A particle in a polyiamond of 44 triangles

·· ·· ·· ▲A ▼B ▲C ▼D ▲E ·· ·· ··
·· ▼F ▲G ▼H ▲I ▼J ▲K ·· ▲L ·· ··
·· ▲M ▼N ▲O ▼P ▲Q ▼R ▲S ▼T ▲U ▼V
▲W ▼X ▲Y ▼Z ▲a ▼b ▲c ▼d ·· ·· ··
▼e ▲f ▼g ▲h ▼i ▲j ▼k ▲l ·· ·· ··
·· ▼m ▲n ▼o ▲p ▼q ·· ▼r ·· ·· ··

These equilateral triangles of side 1 are joined along their common edges. Bound the lowest eigenvalue λ₁ of the continuum −∇² with hard walls. Is the uncorrected Crouzeix–Raviart level a lower bound?

Bounds are rounded outwards (lower ones down, upper ones up), and the tabulated levels μ are rounded down. Gaps and percentages come from the printed numbers.

The area is 11√3, so Faber–Krahn gives λ₁ ≥ 0.9535. Along the three lattice directions, chord lengths ℓ are at most (6, 5, 5) in O and P; (5, 5, 5) in N and Q; (6, 5, 4) in Z. Each chord costs at least π²/ℓ², |∇ψ|² is 2/3 of the three squared derivatives' sum, and no triangle, listed or not, has a smaller Σ1/ℓ² than the first, so λ₁ ≥ (2π²/3)(1/36 + 1/25 + 1/25) ≥ 0.7091.

Crouzeix–Raviart functions are linear on each triangle and match only at edge midpoints. Their lowest level μ obeys μu = 16u − 4s, where s sums u over the other edges of an edge's two triangles. By Collatz–Wielandt, the largest s/u for any positive u on the 54 inner edges bounds μ from below:

edge | u | s | s/u ≤
AB | 11 | 26 + 14 = 40 | 3.637
AH | 26 | 11 + 37 + 47 = 95 | 3.654
BC | 14 | 11 + 13 + 28 = 52 | 3.715
CD | 13 | 14 + 28 + 4 = 46 | 3.539
CJ | 28 | 14 + 13 + 46 + 30 = 103 | 3.679
DE | 4 | 13 | 3.250
FG | 22 | 37 + 43 = 80 | 3.637
GH | 37 | 26 + 22 + 43 + 47 = 138 | 3.730
GN | 43 | 22 + 37 + 37 + 64 = 160 | 3.721
HI | 47 | 26 + 37 + 46 + 66 = 175 | 3.724
IJ | 46 | 28 + 47 + 66 + 30 = 171 | 3.718
IP | 66 | 47 + 46 + 77 + 76 = 246 | 3.728
JK | 30 | 28 + 46 + 36 = 110 | 3.667
KR | 36 | 30 + 62 + 41 = 133 | 3.695
LT | 10 | 24 + 10 = 34 | 3.400
MN | 37 | 43 + 31 + 64 = 138 | 3.730
MX | 31 | 37 + 26 + 52 = 115 | 3.710
NO | 64 | 43 + 37 + 77 + 81 = 238 | 3.719
OP | 77 | 66 + 64 + 81 + 76 = 287 | 3.728
OZ | 81 | 64 + 77 + 75 + 85 = 301 | 3.717
PQ | 76 | 66 + 77 + 62 + 78 = 283 | 3.724
QR | 62 | 36 + 76 + 78 + 41 = 231 | 3.726
Qb | 78 | 76 + 62 + 83 + 67 = 288 | 3.693
RS | 41 | 36 + 62 + 24 + 28 = 150 | 3.659
ST | 24 | 10 + 41 + 28 + 10 = 89 | 3.709
Sd | 28 | 41 + 24 + 39 = 104 | 3.715
TU | 10 | 10 + 24 + 3 = 37 | 3.700
UV | 3 | 10 | 3.334
WX | 26 | 31 + 13 + 52 = 96 | 3.693
We | 13 | 26 + 21 = 47 | 3.616
XY | 52 | 31 + 26 + 75 + 61 = 193 | 3.712
YZ | 75 | 81 + 52 + 61 + 85 = 279 | 3.720
Yg | 61 | 52 + 75 + 43 + 57 = 227 | 3.722
Za | 85 | 81 + 75 + 83 + 78 = 317 | 3.730
ab | 83 | 78 + 85 + 78 + 67 = 308 | 3.711
ai | 78 | 85 + 83 + 64 + 59 = 291 | 3.731
bc | 67 | 78 + 83 + 39 + 48 = 248 | 3.702
cd | 39 | 28 + 67 + 48 = 143 | 3.667
ck | 48 | 67 + 39 + 45 + 28 = 179 | 3.730
ef | 21 | 13 + 43 + 21 = 77 | 3.667
fg | 43 | 61 + 21 + 21 + 57 = 160 | 3.721
fm | 21 | 21 + 43 + 12 = 76 | 3.620
gh | 57 | 61 + 43 + 64 + 44 = 212 | 3.720
hi | 64 | 78 + 57 + 44 + 59 = 238 | 3.719
ho | 44 | 57 + 64 + 21 + 22 = 164 | 3.728
ij | 59 | 78 + 64 + 45 + 32 = 219 | 3.712
jk | 45 | 48 + 59 + 32 + 28 = 167 | 3.712
jq | 32 | 59 + 45 + 15 = 119 | 3.719
kl | 28 | 48 + 45 + 8 = 101 | 3.608
lr | 8 | 28 | 3.500
mn | 12 | 21 + 21 = 42 | 3.500
no | 21 | 44 + 12 + 22 = 78 | 3.715
op | 22 | 44 + 21 + 15 = 80 | 3.637
pq | 15 | 32 + 22 = 54 | 3.600

So μ ≥ 16 − 4×97/26 = 14/13, from ai. Liu's bound 1/λ₁ ≤ 1/μ + (0.1893h)² allows for what such functions miss on triangles of side h. With h = 1 it gives λ₁ ≥ 1.036. From above, take a continuous piecewise linear ψ with these values on the lattice with h = 1/2, where dots lie on the wall:

                 ·   ·   ·   ·   ·
               ·   2   2   1   0   ·
     ·   ·   ·   4   5   4   ·   ·   ·
       ·   2   6   8   8   5   ·   ·   ·
         ·   7  11  12  10   6   ·   0   ·   ·   ·
       ·   7  12  15  14  11   6   2   0   0   ·
     ·   6  12  16  17  14  10   4   ·   ·   ·
   ·   5  11  15  17  16  12   6   ·
 ·   3   8  13  15  15  12   7   ·
   ·   4   9  12  13  11   7   3   ·
     ·   4   7   9   8   5   ·   0   ·
       ·   3   4   4   3   ·   ·   ·
         ·   ·   ·   ·   ·       ·

With Σψ² = 5376 and Σψψ′ = 14848 over neighbouring pairs, λ₁ ≤ 32(16128 − 14848)/(16128 + 14848) ≤ 1.323. On finer meshes, the same two methods give:

h | edges | μ | lower | upper | gap/upper | time
1/2 | 240 | 1.21509 | 1.202 | 1.312 | 8.4% | 10 ms
1/4 | 1008 | 1.2398 | 1.2363 | 1.2741 | 3.0% | 20 ms
1/8 | 4128 | 1.249077 | 1.2482 | 1.2618 | 1.1% | 60 ms
1/16 | 16704 | 1.25259 | 1.25237 | 1.25743 | 0.40% | 1.0 s (also bounding λ₂ to λ₅)

Given λ₂ ≥ 2.64 from the last mesh, Lehmann–Goerisch with 3817 quartic functions narrows this to 1.254872 ≤ λ₁ ≤ 1.254893.

At h = 1, μ ≈ 1.149. With λ₁ ≈ 1.25488, and from h = 1 to 1/16, μ/λ₁ − 1 is −8.4%, −3.2%, −1.2%, −0.46% and −0.18%. So μ isn't seen to exceed λ₁ on these meshes, though only Liu's term guarantees a bound. That term accounts for 25% of the slack at h = 1/2 and 8.8% at 1/16.